Proving Temple's hypothesis for ¹A₁, ³A₁ and ³B₂ in LiH₃⁴⁺ (triangle with a tail, R = 1.5 bohr)

Two electrons move in the continuum around fixed nuclei: H(1), H(2) and Li form an equilateral triangle of side R, and H(3) is a distance R beyond Li, on the line from the triangle's centre, where R = 1.5. In atomic units Ĥ = h₁ + h₂ + 1/r₁₂, with h = −∇²/2 − 1/r_H(1) − 1/r_H(2) − 3/r_Li − 1/r_H(3). Energies omit the nuclear repulsion, 1/1.5 + 3·3/1.5 + 2·1/2.898 ≈ 7.357. The point group is C2v, with H(1) at (0, 0.75, −1.12), H(2) at (0, −0.75, −1.12), Li at (0, 0, 0.18) and H(3) at (0, 0, 1.68). In each of the sectors ¹A₁ (totally symmetric), ³A₁ and ³B₂ (transforming like y), the levels are E₀ ≤ E₁ ≤ …, with each multiplet counted once. How much repulsion must a bound on E₁ keep for Temple's inequality to bound E₀?

Bounds are rounded outwards (lower ones and ρ down, upper ones up). Gaps and widths come from the printed numbers, and the gaps are rounded up.

For a normalized ψ of K symmetrized correlated Gaussians, λ = ⟨Ĥ⟩ is an upper bound and r = (Ĥ − λ)ψ is the residual. If λ < ρ ≤ E₁, then (Ĥ − E₀)(Ĥ − ρ) ≥ 0, which gives Temple's E₀ ≥ λ − ‖r‖²/(ρ − λ). Even with half its kinetic energy, h is certified to stay above −12. So with T the electrons' kinetic energy and any s > 0, Ĥ + c ≥ (T + s)/2 for c = 24 + s/2. Dividing the product by Ĥ + c discounts the residual's short wavelengths, and gives the weighted bound E₀ ≥ λ − μ(ρ + c)/(ρ − λ) for a certified μ ≥ 2⟨r|(T + s)⁻¹|r⟩. Both norms are rounded up far enough to cover the rounding of λ.

The states of h below −0.84 are counted by the eigenvalues above 1 of its Birman–Schwinger kernel. Expanding that in 2024 Sturmians, with a bound on the rest, shows that eigenvalue number 31 is at most 0.962, so there are only 30: 13×a₁ + 7×b₂ + 7×b₁ + 3×a₂. Gaussian orbitals |i⟩ approximate those, and 2×b₂ + 3×a₁ + b₁ more, marked °, allow for correlation. Bounds on their residuals prove h ≥ Σ eᵢ|i⟩⟨i| − 0.84(1 − P), where P projects on all 36. These are the main ones used below, with their radius about the centre of charge, their mean inverse distance from each kind of centre (which shows where they sit) and their e:

orbital | √⟨r²⟩ | ⟨1/r_H(1)⟩ | ⟨1/r_Li⟩ | ⟨1/r_H(3)⟩ | e
1a₁ | 0.602 | 0.68 | 2.99 | 0.66 | −6.509
2a₁ | 1.40 | 1.04 | 0.89 | 0.52 | −3.469
1b₂ | 1.45 | 0.81 | 0.86 | 0.47 | −2.956
3a₁ | 1.75 | 0.47 | 0.92 | 1.16 | −2.905
2b₂ | 1.9 | 0.71 | 0.64 | 0.52 | −2.040
4a₁ | 2.0 | 0.55 | 0.63 | 0.60 | −1.995
5a₁ | 2.6 | 0.56 | 0.57 | 0.42 | −1.728
3b₂ | 2.9 | 0.41 | 0.50 | 0.37 | −1.518
7a₁ | 3.3 | 0.32 | 0.51 | 0.49 | −1.456
4b₂ | 3.0 | 0.43 | 0.40 | 0.44 | −1.227
5b₂ | 3.8 | 0.36 | 0.34 | 0.30 | −1.098
11a₁ | 4.5 | 0.32 | 0.34 | 0.27 | −1.007
13a₁ | 5.4 | 0.22 | 0.31 | 0.29 | −0.882
8b₂° | 2.5 | 1.21 | 0.64 | 0.37 | −0.506
15a₁° | 2.4 | 0.86 | 1.28 | 0.52 | −0.359
9b₂° | 2.4 | 0.57 | 1.36 | 0.50 | −0.138
16a₁° | 2.2 | 0.54 | 2.80 | 0.63 | 0.082

Without repulsion a configuration has its bare energy, the sum of its e. A state with an electron outside P is only known to lie above −6.509 − 0.84 = −7.349, a ceiling on every bound from these orbitals. Bazley's projection restores part of the repulsion: by Cauchy–Schwarz, 1/r₁₂ is at least the operator that is (Q r₁₂ Q)⁻¹ on a set Q of configurations and 0 elsewhere, so that replacement lowers every level. A bound is set either by an eigenvalue of the matrix inside Q or by something left outside. Q starts from the lowest two configurations. Each later step adds the lowest one outside if that holds the bound down, and otherwise the one that gains most at that step. The first few give a certificate: with their bare energies D on a diagonal and a rounded matrix M ≥ Q r₁₂ Q, completing squares in D + M⁻¹ − x leaves as many negative ones as there are eigenvalues below x. That is done with the exact M⁻¹ and shown rounded, without terms under 0.0005, and rounding M and x can leave it a little below the table's row for the same configurations. The conclusions use each table's last row, and not these short certificates. Each table also shows how far below λ the two bounds on E₀ fall with that ρ, rounded up.

¹A₁ has 16·17/2 (a₁⊗a₁) + 9·10/2 (b₂⊗b₂) + 8·9/2 (b₁⊗b₁) + 3·4/2 (a₂⊗a₂) = 223 configurations. With K = 256 (86 s), λ = −11.3021242, ‖r‖² = 0.291, s = 5, c = 26.5 and μ = 1.36×10⁻⁶.

added to Q | its bare energy | ρ set by | ρ | ρ − λ | Temple gap | weighted gap
nothing |  | 1a₁ 2a₁ | −9.978 | 1.3241242 | 0.220 | 0.0000170
(1a₁)² | −6.509 − 6.509 = −13.018 | 1a₁ 2a₁ | −9.978 | 1.3241242 | 0.220 | 0.0000170
1a₁ 2a₁ | −6.509 − 3.469 = −9.978 | 1a₁ 3a₁ | −9.414 | 1.8881242 | 0.155 | 0.0000124
1a₁ 3a₁ | −6.509 − 2.905 = −9.414 | Q's matrix | −9.263 | 2.0391242 | 0.143 | 0.0000115
1a₁ 5a₁ | −6.509 − 1.728 = −8.237 | Q's matrix | −9.233 | 2.0691242 | 0.141 | 0.0000114
1a₁ 15a₁° | −6.509 − 0.359 = −6.868 | Q's matrix | −9.226 | 2.0761242 | 0.141 | 0.0000114
1a₁ 11a₁ | −6.509 − 1.007 = −7.516 | Q's matrix | −9.215 | 2.0871242 | 0.140 | 0.0000113
all 223 |  | Q's matrix | −9.180 | 2.1221242 | 0.138 | 0.0000111

Dropping the repulsion already gives ρ > λ. For the first three, with x = −9.263:

rows of M | rows of M⁻¹, to four decimals | diagonal of D + M⁻¹ − x
0.733  −0.116  −0.211 | 1.4331  0.1057  0.1812 | −2.3219
−0.116  1.426  0.086 | 0.1057  0.7113  −0.0240 | −0.0037
−0.211  0.086  1.619 | 0.1812  −0.0240  0.6426 | 0.4916

The quadratic form is about −2.322(v₁ − 0.046v₂ − 0.078v₃)² + 0.506(v₃ − 0.031v₂)² + 0.0006v₂². Outside Q nothing is below 1a₁ 4a₁ at −8.504, so E₁ ≥ −9.263.

³A₁ has 16·15/2 (a₁⊗a₁) + 9·8/2 (b₂⊗b₂) + 8·7/2 (b₁⊗b₁) + 3·2/2 (a₂⊗a₂) = 187 configurations. With K = 256 (85 s), λ = −9.257562, ‖r‖² = 0.272, s = 5, c = 26.5 and μ = 6.18×10⁻⁶.

added to Q | its bare energy | ρ set by | ρ | ρ − λ | Temple gap | weighted gap
nothing |  | 1a₁ 3a₁ | −9.414 | −0.156438 | no bound | no bound
1a₁ 2a₁ | −6.509 − 3.469 = −9.978 | Q's matrix | −9.331 | −0.073438 | no bound | no bound
1a₁ 3a₁ | −6.509 − 2.905 = −9.414 | Q's matrix | −8.815 | 0.442562 | 0.615 | 0.000247
1a₁ 7a₁ | −6.509 − 1.456 = −7.965 | Q's matrix | −8.799 | 0.458562 | 0.594 | 0.000239
1a₁ 16a₁° | −6.509 + 0.082 = −6.427 | Q's matrix | −8.791 | 0.466562 | 0.583 | 0.000235
1a₁ 13a₁ | −6.509 − 0.882 = −7.391 | Q's matrix | −8.782 | 0.475562 | 0.572 | 0.000231
2a₁ 3a₁ | −3.469 − 2.905 = −6.374 | Q's matrix | −8.779 | 0.478562 | 0.569 | 0.000229
all 187 |  | Q's matrix | −8.763 | 0.494562 | 0.550 | 0.000222

In this order it takes two configurations to lift ρ above λ. For the first three, with x = −8.8:

rows of M | rows of M⁻¹, to four decimals | diagonal of D + M⁻¹ − x
1.546  −0.057  0.011 | 0.6476  0.0223  0.0007 | −0.5304
−0.057  1.672  −0.418 | 0.0223  0.6200  0.0847 | 0.0060
0.011  −0.418  3.056 | 0.0007  0.0847  0.3388 | 1.1738

The quadratic form is about 1.174(v₃ + 0.001v₁ + 0.072v₂)² − 0.530(v₁ − 0.042v₂)² + 0.0008v₂². Outside Q nothing is below 1a₁ 4a₁ at −8.504, so E₁ ≥ −8.8, against the table's −8.799.

³B₂ has 16·9 (a₁⊗b₂) + 8·3 (b₁⊗a₂) = 168 configurations. With K = 256 (86 s), λ = −8.739638, ‖r‖² = 0.346, s = 5, c = 26.5 and μ = 9.17×10⁻⁶.

added to Q | its bare energy | ρ set by | ρ | ρ − λ | Temple gap | weighted gap
nothing |  | 1a₁ 2b₂ | −8.549 | 0.190638 | 1.82 | 0.000864
1a₁ 1b₂ | −6.509 − 2.956 = −9.465 | 1a₁ 2b₂ | −8.549 | 0.190638 | 1.82 | 0.000864
1a₁ 2b₂ | −6.509 − 2.040 = −8.549 | 1a₁ 3b₂ | −8.027 | 0.712638 | 0.486 | 0.000238
1a₁ 3b₂ | −6.509 − 1.518 = −8.027 | Q's matrix | −8.022 | 0.717638 | 0.483 | 0.000237
1a₁ 5b₂ | −6.509 − 1.098 = −7.607 | Q's matrix | −8.011 | 0.728638 | 0.475 | 0.000233
1a₁ 8b₂° | −6.509 − 0.506 = −7.015 | Q's matrix | −8.004 | 0.735638 | 0.471 | 0.000231
1a₁ 9b₂° | −6.509 − 0.138 = −6.647 | Q's matrix | −8.002 | 0.737638 | 0.470 | 0.000230
all 168 |  | Q's matrix | −7.990 | 0.749638 | 0.462 | 0.000227

Dropping the repulsion already gives ρ > λ. For the first three, with x = −8.023:

rows of M | rows of M⁻¹, to four decimals | diagonal of D + M⁻¹ − x
1.538  −0.143  −0.382 | 0.6782  0.0523  0.0931 | −0.7638
−0.143  1.921  −0.038 | 0.0523  0.5247  0.0142 | −0.0013
−0.382  −0.038  2.805 | 0.0931  0.0142  0.3694 | 0.3654

The quadratic form is about −0.764(v₁ − 0.069v₂ − 0.122v₃)² + 0.377(v₃ + 0.055v₂)² + 0.0012v₂². Outside Q nothing is below 1a₁ 4b₂ at −7.736, so E₁ ≥ −8.023, against the table's −8.022.

Below, E₀ is enclosed by λ and the smallest gap. Separate Ritz calculations bound E₁ from above. The width of E₀'s enclosure is given relative to the ionization energy (the ion's ground energy, from a separate trial function, less this level's upper bound: −6.507 + 11.302 = 4.795 for ¹A₁, −6.507 + 9.257 = 2.750 for ³A₁, −6.507 + 8.739 = 2.232 for ³B₂).

sector | leading configurations of E₀ → E₁ (uncertified) | E₀ | width | E₁ | E₁ − E₀
¹A₁ | (1a₁)² (96%) → 1a₁ 2a₁ (95%) | [−11.3021353, −11.3021242] | 0.00023% | [−9.18, −9.131] | [2.122, 2.172]
³A₁ | 1a₁ 2a₁ (98%) → 1a₁ 3a₁ (98%) | [−9.257784, −9.257562] | 0.0081% | [−8.763, −8.745] | [0.494, 0.513]
³B₂ | 1a₁ 1b₂ (97%) → 1a₁ 2b₂ (95%) | [−8.739865, −8.739638] | 0.010% | [−7.99, −7.963] | [0.749, 0.777]

The second Ritz value of ψ's Gaussians, −9.127 in ¹A₁, is above E₁ and would be a false ρ. The lowest triplet is ³A₁, as the same methods give ³B₂ ≥ −8.739865, ³B₁ ≥ −8.530 and ³A₂ ≥ −7.696.